Bounds on the charge gap of a 12-site piece of the triangular lattice in the Hubbard model

The sites, with one orbital each, lie on a triangular grid:

 1   2
   3   4   5   6
 7       8       9
  10      11  12

The 15 nearest-neighbour bonds are 1–2–3–4–5–6, 11–12, 1–3, 2–4, 3–7, 4–8, 5–8, 6–9, 7–10, 8–11 and 9–12. The Hamiltonian is H = −t Σ hᵢⱼ + U Σ nᵢ↑nᵢ↓, where hᵢⱼ = Σσ (c†ᵢσ cⱼσ + h.c.) hops along a bond. Here t = −1 and U = 6, so energies are in units of |t|.

E(N) is the lowest energy of this finite lattice model with N electrons and any spin. We bound Δ = E(13) + E(11) − 2E(12).

Bounds are rounded outwards (lower ones down, upper ones up). Differences and percentages come from the printed numbers.

The one-electron levels are −2.0497, −2, −1.5225, −1 (twice), −0.5622, −0.2746, 1 (twice), 1.3345, 2.0721 and 3.0024, so 12 free electrons close a shell below a gap of 0.2876. Site by site, the frontier orbitals are (0.10, 0.40, −0.45, 0.13, −0.01, −0.12, −0.37, −0.01, 0.07, 0.66, −0.12, 0.07) at −0.5622 and (0.62, −0.06, −0.11, −0.50, 0.15, 0.30, −0.03, 0.15, −0.24, 0.12, 0.30, −0.24) at −0.2746.

energy | N = 11 | N = 12 | N = 13 | second difference
free electrons | −15.7066 | −16.2688 | −16.5434 | 0.2876
least interaction energy | 0 | 0 | 6 | 6
best determinant found (upper bounds) | −5.588 | −4.222 | 0.021 | 2.877
Lanczos vector (upper bounds) | −7.136 | −5.541 | −1.811 | 2.135

The Lanczos vectors have spins 1/2, 0 and 1/2. To prove Δ > 0, lower bounds on E(11) and E(13) must add up to more than 2×(−5.541) = −11.082. For each N we minimize ⟨H⟩ over moments for which ⟨A†B⟩ is a positive semidefinite matrix and ⟨A†(Σnᵢ − N)⟩ = 0, averaging over the symmetry (5↔8, 6↔11, 9↔12), and verify the dual solution in interval arithmetic. For N = 11 and 13 every multiplet has a member with total Sᶻ = ½, so that is fixed too. Rung 0 draws A and B from 1, cᵢσ, nᵢ, nᵢ↑nᵢ↓, cᵢ↑cᵢ↓ and the spins Sᵢ, and each later rung adds a family, all together with adjoints, spin-rotated images and i ↔ j.

rung | added | most moments | seconds | E(11) ≥ | E(12) ≥ | E(13) ≥ | Δ ≥ | Δ ≤
0 | – | 564 | 0.8 | −15.633 | −15.926 | −10.532 | −15.083 | 22.905
1 | nᵢ↓cᵢ↑ on the 12 sites | 810 | 1.1 | −9.189 | −7.364 | −3.344 | −1.451 | 5.781
2 | Sᶻᵢcⱼ↑ + S⁻ᵢcⱼ↓ on the 15 bonds | 2022 | 7.2 | −8.074 | −6.210 | −2.491 | 0.517 | 3.473
3 | Sᶻᵢcₖ↑ + S⁻ᵢcₖ↓ on the 17 pairs i, k two bonds apart | 4389 | 64 | −7.897 | −5.929 | −2.269 | 0.916 | 2.911

Rung 2 is the first to prove Δ > 0. By the last, 12 electrons are favoured over both 11 and 13 for every chemical potential between −5.541 + 7.897 = 2.356 and −2.269 + 5.541 = 3.272. From rung 2 on, the interaction provably widens the free gap of 0.2876. The last brackets on the three energies are 0.761, 0.388 and 0.458 wide, which makes that on Δ 1.995 wide, or 93% of the trial states' |Δ|.

Rung 2 gives these bounds when it is told less about the sector.

rung 2 with | E(11) ≥ | E(12) ≥ | E(13) ≥ | Δ ≥ | Δ ≤
no condition on Sᶻ | −8.100 | −6.210 | −2.541 | 0.441 | 3.473
only ⟨Σnᵢ⟩ = N | −8.100 | −6.210 | −2.541 | 0.441 | 3.473

These are some of the last rung's uncertified moments, with the symmetry-averaged trial states' in brackets.

moment | N = 11 | N = 12 | N = 13
⟨n₁⟩ | 0.927 (0.911) | 1.008 (1.022) | 1.051 (1.042)
⟨n₂⟩ | 0.897 (0.875) | 0.996 (0.977) | 1.152 (1.197)
⟨n₃⟩ | 0.890 (0.876) | 0.990 (0.974) | 1.169 (1.211)
⟨n₄⟩ | 0.886 (0.809) | 1.021 (1.012) | 1.161 (1.202)
⟨n₅⟩ | 0.905 (0.913) | 1.006 (1.013) | 1.104 (1.100)
⟨n₆⟩ | 0.918 (0.918) | 0.994 (1.000) | 1.046 (1.026)
⟨n₇⟩ | 0.927 (0.948) | 0.992 (0.990) | 1.050 (1.036)
Σ⟨nᵢ↑nᵢ↓⟩ | 0.543 (0.603) | 0.794 (0.765) | 1.615 (1.659)

Around other electron numbers, rung 2 gives:

N | E(N) ≥ | E(N) ≤ | Δ ≥ | trial Δ | Δ ≤
8 | −10.065 | −9.382 | – | – | –
9 | −9.774 | −8.885 | −1.452 | 0.177 | 1.955
10 | −9.157 | −8.211 | −1.426 | 0.401 | 2.293
11 | −8.074 | −7.136 | −1.095 | 0.520 | 2.396
12 | −6.210 | −5.541 | 0.517 | 2.135 | 3.473
13 | −2.491 | −1.811 | −0.633 | 0.586 | 1.946
14 | 1.955 | 2.505 | −0.331 | 0.857 | 1.957
15 | 7.170 | 7.678 | −0.675 | 0.460 | 1.476
16 | 12.726 | 13.311 | – | – | –